Temple and Lehmann bounds for a sum of two powers in the g wave

In the continuum in three dimensions, H = −∇² + V(r) (ħ = 1, mass ½), with V(r) = r³ + 15√r. Bound the lowest level E with ℓ = 4, using N-term polynomials in r times r⁵ e^(−3.5r) or in r² times r⁵ e^(−r²) as reduced radial functions. Errors are relative to the kinetic energy.

Bounds are rounded outwards (lower ones down, upper ones up), and Temple's parameter ρ is rounded down. Errors and the gap come from the printed numbers.

Temple's bound, E ≥ ⟨H⟩ − σ²/(ρ − ⟨H⟩) with σ² = ⟨H²⟩ − ⟨H⟩², follows from (H − E)(H − ρ) ≥ 0. It needs a ρ above ⟨H⟩ and no higher than the rest of this sector's spectrum. Interval arithmetic shows V + 20/r² ≥ 7470.977 + 0.0111089664/sinh²(0.024r) − 7458.740352 sech²(0.024r). That Pöschl–Teller potential, a constant plus α²s(s − 1)/sinh²(αr) − α²b(b + 1) sech²(αr) with α = 0.024, s = 4.92 and b = 3598, adds −α²(b − s − 2n)² to that constant for n nodes. It therefore has its second level at 7470.977 − (0.024·3591.08)² ≈ 42.964, so take ρ = 42.9. For reference, node counting gives 34.8244199 < E < 34.8244200, with a kinetic energy near 11.5. The tables give the N-term Ritz upper bound, that state's variance and Temple bound, and Lehmann's lower bound. Brackets give errors from the middle of the node count's interval.

For u = r⁵ e^(−3.5r), Hu/u = 35/r − 12.25 + 15√r + r³. ⟨1/r⟩ = 0.7, ⟨√r⟩ = 138567√7 √π/524288 ≈ 1.239407 and ⟨r³⟩ = 1716/343 ≈ 5.002915, so ⟨H⟩ ≈ 35.8440. The square is 1225/r² − 857.5/r + 1050/√r + 150.0625 − 367.5√r + 225r + 70r² − 24.5r³ + 30r^(7/2) + r⁶, so ⟨H²⟩ ≈ 666.944 − 600.250 + 867.585 + 150.063 − 455.482 + 353.571 + 188.571 − 122.571 + 210.369 + 49.008 ≈ 1307.81 and σ² ≈ 23.02. Temple subtracts 23.02/7.056 ≈ 3.262.
With u normalized and ru added, the matrices of 1, H and H² are S ≈ [[1, 1.57143], [1.57143, 2.69388]], H ≈ [[35.844, 56.2984], [56.2984, 98.9813]] and G ≈ [[1307.81, 2050.09], [2050.09, 3731.95]]. From the unrounded entries, Ritz's equation is λ² − 82.8679λ + 1685.52 ≈ 0. Lehmann's bound, the best Temple bound in the span, is the root below ρ of det(G − ρH − λ(H − ρS)), here λ² − 103.279λ + 2304.76 ≈ 0.
N | Ritz | its σ² | its Temple bound | Lehmann
1 | 35.85 (8.9%) | 23.0 | 32.5 (20%) | 32.5 (20%)
2 | 35.85 (8.9%) | 23.0 | 32.5 (20%) | 32.6 (19%)
3 | 35.01 (1.6%) | 7.01 | 34.12 (6.1%) | 34.43 (3.4%)
4 | 34.93 (0.92%) | 4.51 | 34.36 (4.0%) | 34.57 (2.2%)
6 | 34.8336 (0.080%) | 0.788 | 34.735 (0.78%) | 34.782 (0.37%)
8 | 34.8279 (0.030%) | 0.396 | 34.778 (0.40%) | 34.805 (0.17%)
At N = 8 (70 ms), the Ritz state's innermost 1% of probability carries 9% of σ², and its outermost 1% carries 82%.

For u = r⁵ e^(−r²), Hu/u = 22 + 15√r − 4r² + r³. ⟨√r⟩ ≈ 1.26568727, ⟨r²⟩ = 11/4 = 2.75 and ⟨r³⟩ = 128√2/(21√π) ≈ 4.86329637, so ⟨H⟩ ≈ 34.848605. The square is 484 + 660√r + 225r − 176r² − 120r^(5/2) + 44r³ + 30r^(7/2) + 16r⁴ − 8r⁵ + r⁶, so ⟨H²⟩ ≈ 484.00000 + 835.35360 + 364.74723 − 484.00000 − 436.66211 + 213.98504 + 196.87348 + 143.00000 − 136.17230 + 33.51563 ≈ 1214.6406 and σ² ≈ 0.2153. Temple subtracts 0.2153/8.051 ≈ 0.02674.
Adding r²u gives S ≈ [[1, 2.75], [2.75, 8.9375]], H ≈ [[34.8486, 96.3543], [96.3543, 325.865]] and G ≈ [[1214.64, 3380.93], [3380.93, 11982.1]]. From the unrounded entries, Ritz's equation is λ² − 78.0918056λ + 1506.76808 ≈ 0. Lehmann's is λ² − 80.5922878λ + 1593.82171 ≈ 0.
N | Ritz | its σ² | its Temple bound | Lehmann
1 | 34.84861 (0.21%) | 0.2153 | 34.8218 (0.023%) | 34.8218 (0.023%)
2 | 34.82519 (0.0067%) | 0.0196 | 34.8227 (0.015%) | 34.8227 (0.015%)
3 | 34.82511 (0.0060%) | 0.0189 | 34.8227 (0.015%) | 34.8228 (0.014%)
4 | 34.824674 (0.0022%) | 0.00910 | 34.82354 (0.0077%) | 34.82357 (0.0074%)
6 | 34.824447 (0.00024%) | 0.00147 | 34.82426 (0.0014%) | 34.82426 (0.0014%)
8 | 34.8244251 (0.000045%) | 0.0003725 | 34.824378 (0.00036%) | 34.824379 (0.00036%)
At N = 8 (60 ms), the Ritz state's innermost 1% of probability carries 49% of σ², and its outermost 1% carries 19%. The node count's ρ = 43.16 would take Lehmann's bound to 34.824382 (0.00033%).

With ρ = 42.9, the tables give at best 34.824379 ≤ E ≤ 34.8244251, a gap of 0.00040%.